An electron and two charges in a hard spheroid

Let r₁ and r₂ be the distances from z = −0.5 and z = 0.5 on the axis. An electron is kept to r₁ + r₂ < 3, with ψ = 0 on the boundary and H = −½∇² + 1/r₁ − 1/r₂, in effective atomic units. Enclose E, the lowest level with L_z = 0, in the 3D continuum.

Bounds are rounded outwards (lower ones down, upper ones up), as are the least and greatest ratios before they are added. Gaps come from the printed numbers.

Removing the wall and the repulsion gives E ≥ −1/2.

With ξ, η = (r₁ ± r₂) and ψ = f(ξ)g(η), 2r₁r₂(H − ε)ψ/ψ = α(ξ) + β(η), where
  αf = (1 − ξ²)f″ − 2ξf′ − ½εξ²f,
  βg = (η² − 1)g″ + 2ηg′ + (½εη² − 2η)g.
For positive f and g that vanish at the wall, min α + min β ≥ 0 proves E ≥ ε, and max α + max β ≤ 0 proves E ≤ ε, since (H − ε)ψ/ψ then has one sign (Barta). Put ξ = 1 + 2t in f and η = 1 − 2t in g, with derivatives in t from now on. When a quotient's numerator and denominator are expanded in t^j(1 − t)^(n − j), it is a weighted mean of the ratios of their coefficients.

At ε = 1.8:
  αf = −(t + t²)f″ − (1 + 2t)f′ − (0.9 + 3.6t + 3.6t²)f, and a finite α needs f″(1) = −(3/2)f′(1),
  f = (1 − t)(37 − 7t − 6t² − t³ + t⁴) = 37 − 44t + t² + 5t³ + 2t⁴ − t⁵,
  α = (10.7 + 1.1t − 25.6t² + 32.7t³ − 5.7t⁴ − 3.6t⁶)/(37 − 7t − 6t² − t³ + t⁴),
  with ratios 10.7/37 ≈ 0.2892, 65.3/215 ≈ 0.3037, 140.4/514 ≈ 0.2732, 155.3/645 ≈ 0.2408, 110.3/447 ≈ 0.2468, 54/162 ≈ 0.3333, 9.6/24 ≈ 0.4000.
  βg = −(t − t²)g″ − (1 − 2t)g′ − (1.1 − 0.4t − 3.6t²)g,
  g = 11 − 10t − 2t² + 4t³ − t⁴,
  β = (−2.1 + 3.4t − 10.2t² + 22.8t³ − 24.5t⁴ + 14t⁵ − 3.6t⁶)/(11 − 10t − 2t² + 4t³ − t⁴),
  with ratios −2.1/11 ≈ −0.1909, −9.2/56 ≈ −0.1643, −24.7/113 ≈ −0.2186, −26/116 ≈ −0.2241, −14.8/64 ≈ −0.2313, −3/18 ≈ −0.1667, −0.2/2 ≈ −0.1000.
Since 0.240 − 0.232 > 0, E ≥ 1.8.

At ε = 2:
  αf = −(t + t²)f″ − (1 + 2t)f′ − (1 + 4t + 4t²)f,
  f = (1 − t)(35 − 2t − 10t² + t⁴) = 35 − 37t − 8t² + 10t³ + t⁴ − t⁵,
  α = (2 + 5t − 21t² + 13t³ + 9t⁴ − 4t⁵ − 4t⁶)/(35 − 2t − 10t² + t⁴),
  with ratios 2/35 ≈ 0.057, 17/208 ≈ 0.082, 34/505 ≈ 0.067, 19/640 ≈ 0.030, 2/446 ≈ 0.004, 6/162 ≈ 0.037, 0/24 ≈ 0.000.
  βg = −(t − t²)g″ − (1 − 2t)g′ − (1 − 4t²)g,
  g = 22 − 18t − 7t² + 9t³ − 2t⁴,
  β = (−4 + 10t − 28t² + 59t³ − 66t⁴ + 36t⁵ − 8t⁶)/(22 − 18t − 7t² + 9t³ − 2t⁴),
  with ratios −4/22 ≈ −0.182, −14/114 ≈ −0.123, −38/233 ≈ −0.163, −33/241 ≈ −0.137, −17/133 ≈ −0.128, −5/37 ≈ −0.135, −1/4 ≈ −0.250.
Since 0.09 − 0.12 < 0, E ≤ 2.

Polynomials fitted to flatten α and β do better, and are checked exactly. Numerical solutions guide the fits and each ε. The ranges are taken at ε ≈ E, and gaps are relative to the rise 2.40 above the free level for charge 1. Degree 2 gave no enclosure.
degree | range of α | range of β | lower | upper | relative gap | seconds
3 | 0.57 | 0.053 | 1.55 | 2.43 | 0.37 | 0.2
4 | 0.086 | 0.0036 | 1.83 | 1.95 | 0.050 | 0.2
6 | 6.4e-4 | 1.4e-5 | 1.89780 | 1.89853 | 3.0e-4 | 0.1
8 | 5.2e-5 | 1.9e-8 | 1.898185 | 1.898243 | 2.4e-5 | 0.2
11 | 3.7e-7 | 2.7e-11 | 1.89821536 | 1.89821577 | 1.7e-7 | 0.2
α and β approach the separation constants 0.1739 and −0.1739 (uncertified).

Varying the wall's ξ:
wall's ξ | lower | upper
2.4 | 3.35759 | 3.35760
3 | 1.89821 | 1.89822
3.8 | 1.05841 | 1.05842
4.6 | 0.66597 | 0.66598